Elementary eigenfunctions of an electron and the charges 15 and −7 at E = −2

An electron in ℝ³ has H = −½Δ − 15/r_A + 7/r_B in atomic units, with A and B fixed R apart. In ξ = (r_A+r_B)/R and η = (r_B−r_A)/R, some eigenfunctions are an exponential times a polynomial. At which distances does that happen for axial angular momentum 3 and energy −2? Which levels are these, and what bounds follow at other R?

Bounds are rounded outwards (lower ones down, upper ones up). Slacks come from the printed bounds.

Put p = R and ψ = (x+iy)³f(ξ)g(η), with AB along z. Then 2r_Ar_B(H + 2) acts on fg as X + Y, where
X = −(ξ²−1)∂² − 8ξ∂ + p²(ξ²−1) − 8pξ and Y = −(1−η²)∂² + 8η∂ + p²(1−η²) − 22pη,
the last coefficients being R times the charges' sum 8 and difference 22. A solution needs Xf = αf and Yg = −αg. With s = ξ − 1, X acts as follows on the powers of s that multiply e^(−ps):
1 → 0.
So it keeps polynomials of degree 0. In w = −η − 1, −Y has the same form, and keeps those of degree 7:
1 → −14p − 14pw,
w → −8 + (−10p − 8)w − 12pw²,
w² → −20w + (−6p − 18)w² − 10pw³,
w³ → −36w² + (−2p − 30)w³ − 8pw⁴,
w⁴ → −56w³ + (2p − 44)w⁴ − 6pw⁵,
w⁵ → −80w⁴ + (6p − 60)w⁵ − 4pw⁶,
w⁶ → −108w⁵ + (10p − 78)w⁶ − 2pw⁷,
w⁷ → −140w⁶ + (14p − 98)w⁷.

The constant forces α = 0. The leading minors of minus the 8×8 tridiagonal matrix are
14p,
140p²,
840p³ − 840p²,
1680p⁴ − 26880p³ − 25200p²,
−3360p⁵ − 248640p⁴ − 756000p³ − 1108800p²,
20160p⁶ + 483840p⁵ + 2520000p⁴ − 26611200p³ − 66528000p²,
−201600p⁷ − 1814400p⁶ + 119952000p⁵ + 789264000p⁴ − 931392000p³ − 5189184000p²,
2822400p⁸ − 1992614400p⁶ + 97838496000p⁴ − 508540032000p².
The last vanishes, for p ≠ 0, exactly when p⁶ − 706p⁴ + 34665p² − 180180 = 0. That has 3 positive roots. The zeros of f on ξ > 1 and of g on |η| < 1 then say which level it is, by Sturm's theorem, and it is named after its united-atom limit.

p ≈ 2.429, R₀ in [2.4292, 2.4293], α = 0: f ≈ e^(−pξ) has no node and g ≈ (η+6.42)(η+4.77)(η+3.58)(η+2.66)(η+1.95)(η+1.42)(η−0.63)e^(pη) has one node, so this is 5gφ.
p ≈ 6.836, R₀ in [6.8361, 6.8362], α = 0: f ≈ e^(−pξ) has no node and g ≈ (η+2.56)(η+2.01)(η+1.62)(η+1.34)(η+1.14)(η−0.65)(η−0.86)e^(pη) has 2 nodes, so this is 6hφ.
p ≈ 25.56, R₀ in [25.561, 25.562], α = 0: f ≈ e^(−pξ) has no node and g ≈ (η+1.30)(η+1.17)(η+1.09)(η+1.04)(η−0.82)(η−0.91)(η−0.96)e^(pη) has 3 nodes, so this is 7iφ.

By the virial theorem the product RE falls along a level as R grows. So (−2)R₀/R is a lower bound at every R < R₀, and an upper bound at every R > R₀. Here it is beside enclosures from long Laguerre and Legendre series with proved tails, the slack being its distance from their nearer end:
level | R | bound | enclosure | slack/(−E)
5gφ | 2.3 | E ≥ −2.113 | [−1.930, −1.929] | 9.5%
5gφ | 2.5 | E ≤ −1.943 | [−2.039, −2.038] | 4.7%
6hφ | 6.5 | E ≥ −2.104 | [−1.945, −1.944] | 8.2%
6hφ | 7 | E ≤ −1.953 | [−2.026, −2.025] | 3.6%
7iφ | 25 | E ≥ −2.045 | [−1.993, −1.992] | 2.6%
7iφ | 27 | E ≤ −1.893 | [−2.017, −2.016] | 6.1%